Two-sided bounds on the ionization energies of ZnF₂

ZnF₂ is linear, in the order F–Zn–F along z. It has F–Zn = 1.73 Å. Ĥ is the Coulomb Hamiltonian of 12 electrons (36 more are frozen) in 9 orbitals: 5σu² 3πu⁴ 7σg² 2πg⁴ of Hartree–Fock (RHF) in cc-pVDZ, and the span of their 3 most occupied MP2 natural virtuals. Its rounded integrals define a finite-basis problem, not the continuum one. Energies are in eV, with totals counted from E(RHF) = −1976.788 Eh. The Fock levels are 5σu −16.07 (97% on F), 3πu −15.94, 7σg −15.94, 2πg −15.38 (97% on F), 8σg 18.97 and 4πu 27.36. Percentages are uncertified weights of orbitals on sets of like atoms and, below, of vectors in excitations i → a of the RHF determinant (only the largest are listed).

ψ is the lowest of 362 ¹Ag states (in D₂h). Bound the vertical ionization energies I₁ ≤ I₂ ≤ …, counted within each symmetry, to ²B₃g, ²Ag and ²B₃u states of ZnF₂⁺ in the same orbitals, with trial spaces of up to n + 1 holes and n particles (1h, 2h1p, …) and sharp floors under higher levels. Bounds are rounded outwards. Widths are taken from the printed bounds; other table entries, intermediate steps and diagnostics use unrounded values.

As exceptions, the intervals for I + ε and comparisons between bounds come from the printed numbers. In the tables, the Ritz value θ₁ is an upper bound, and so is rounded up.

A converged Temple bound fixes ψ's energy at −1.4742. Counted from there, Ritz values θ_j are upper bounds on I_j. Let W be the Gram matrix of their residuals, with W₁₁ = σ₁². Let β_m be level m + 1, rounded down after an untimed diagonalization and proved by a Cholesky factorization, so that I_(m+1) ≥ β_m. If θ_m < β_m, the eigenvalues of the m×m matrix θ_j δ_jk − W_jk/√((β_m − θ_j)(β_m − θ_k)) are lower bounds on I₁ to I_m (Lehmann; Temple for m = 1).

²B₃g has 756 states, beginning with 95% 2πg hole, 54% 7σg 2πg → 8σg, 49% 7σg 2πg → 8σg and 96% 3πu 2πg → 4πu, and β₁ = 33.29, β₂ = 35.89 and β₃ = 41.22. The bare 2πg hole has θ = 15.384 + 1.474, and 50% of its variance is from 2h1p terms; its largest part is 30% 3πu 2πg → 4πu. At 3h2p, θ₁ = 13.938, θ₂ = 33.622, W₁₁ = 11.13, W₂₂ = 25.95 and |W₁₂| = 0.3290. Temple gives I₁ ≥ 13.938 − 11.13/(33.29 − 13.938) ≈ 13.36. For m = 2 the diagonal is 13.938 − 11.13/21.952 = 13.43 and 33.622 − 25.95/2.268 = 22.18, and the coupling 0.3290/√(21.952×2.268) = 0.0466, so I₁ ≥ 13.43 and I₂ ≥ 22.18.
space | size | ms | θ₁ | σ₁ | I₁ ≥ (m = 1) | I₁ ≥ (m = 2) | I₁ ≥ (m = 3) | I₂ without β₁
1h | 1 | 0.8 | 16.86 | 14.1 | 4.80 | – | – | –
2h1p | 15 | 2 | 14.85 | 8.56 | 10.86 | −49.79 | 10.34 | [12.61, 34.77]
3h2p | 102 | 2 | 13.94 | 3.34 | 13.36 | 13.43 | 13.52 | [30.18, 33.63]
4h3p | 322 | 6 | 13.865 | 1.20 | 13.789 | 13.798 | 13.811 | [32.81, 33.33]
5h4p | 591 | 22 | 13.8554 | 0.388 | 13.8475 | 13.8484 | 13.8498 | [33.2912, 33.2976]
6h5p | 729 | 40 | 13.8546 | 0.0322 | 13.8545 | 13.8545 | 13.8545 | [33.2971, 33.2973]
At 5h4p, m = 3 is 1.4 times as tight as Temple. At 2h1p, m = 2 is 16 times looser than Temple.

²Ag has 768 states, beginning with 96% 7σg hole, 51% 2πg² → 8σg, 51% 2πg² → 8σg and 53% 7σg² → 8σg, and β₁ = 32.71, β₂ = 32.74 and β₃ = 35.24. The bare 7σg hole has θ = 15.938 + 1.474, and 39% of its variance is from 2h1p terms; its largest part is 19% 5σu 7σg 2πg → 8σg 4πu. At 2h1p, Temple gives I₁ ≥ 16.035 − 8.770²/(32.71 − 16.035) ≈ 11.42.
space | size | ms | θ₁ | σ₁ | I₁ ≥ (m = 1) | I₁ ≥ (m = 2) | I₁ ≥ (m = 3)
1h | 1 | 0.8 | 17.42 | 13.0 | 6.38 | – | –
2h1p | 15 | 1 | 16.04 | 8.77 | 11.42 | – | −86.04
3h2p | 102 | 2 | 15.08 | 3.06 | 14.54 | – | 14.60
4h3p | 334 | 7 | 15.018 | 1.10 | 14.948 | – | 14.957
5h4p | 603 | 23 | 15.0096 | 0.335 | 15.0032 | 15.0032 | 15.0040
6h5p | 741 | 41 | 15.0091 | 0.0298 | 15.0090 | 15.0090 | 15.0090
At 2h1p, m = 3 is 22 times looser than Temple.

²B₃u has 768 states, beginning with 95% 3πu hole, 50% 3πu 7σg → 8σg, 45% 3πu 7σg → 8σg and 50% 2πg² → 4πu, and β₁ = 33.28, β₂ = 36.14 and β₃ = 41.14. The bare 3πu hole has θ = 15.939 + 1.474, and 49% of its variance is from 2h1p terms; its largest part is 16% 5σu 3πu 2πg → 8σg 4πu. At 2h1p, Temple gives I₁ ≥ 15.379 − 8.277²/(33.28 − 15.379) ≈ 11.55.
space | size | ms | θ₁ | σ₁ | I₁ ≥ (m = 1) | I₁ ≥ (m = 2) | I₁ ≥ (m = 3)
1h | 1 | 0.9 | 17.42 | 14.2 | 4.78 | – | –
2h1p | 15 | 1 | 15.38 | 8.28 | 11.55 | −36.62 | 6.60
3h2p | 102 | 2 | 14.52 | 3.18 | 13.97 | 14.04 | 14.12
4h3p | 334 | 6 | 14.446 | 1.08 | 14.383 | 14.391 | 14.401
5h4p | 603 | 23 | 14.4381 | 0.324 | 14.4325 | 14.4332 | 14.4341
6h5p | 741 | 42 | 14.4376 | 0.0254 | 14.4375 | 14.4375 | 14.4375
At 5h4p, m = 3 is 1.4 times as tight as Temple. At 2h1p, m = 2 is 14 times looser than Temple.

The best bounds, including those from β, compare with Koopmans' theorem (ε is the Fock level, as rounded) as follows, for the distinct tabulated levels enclosed to within 2 eV:
state | largest part | I | width/I | Koopmans' −ε | I + ε
1 ²B₃g | 95% 2πg hole | [13.8545, 13.8546] | 0.00072% | 15.38 | [−1.5255, −1.5254]
1 ²B₃u | 95% 3πu hole | [14.4375, 14.4376] | 0.00069% | 15.94 | [−1.5025, −1.5024]
1 ²Ag | 96% 7σg hole | [15.0090, 15.0091] | 0.00067% | 15.94 | [−0.9310, −0.9309]
2 ²B₃g | 54% 7σg 2πg → 8σg | [33.2971, 33.2973] | 0.00060% | – | –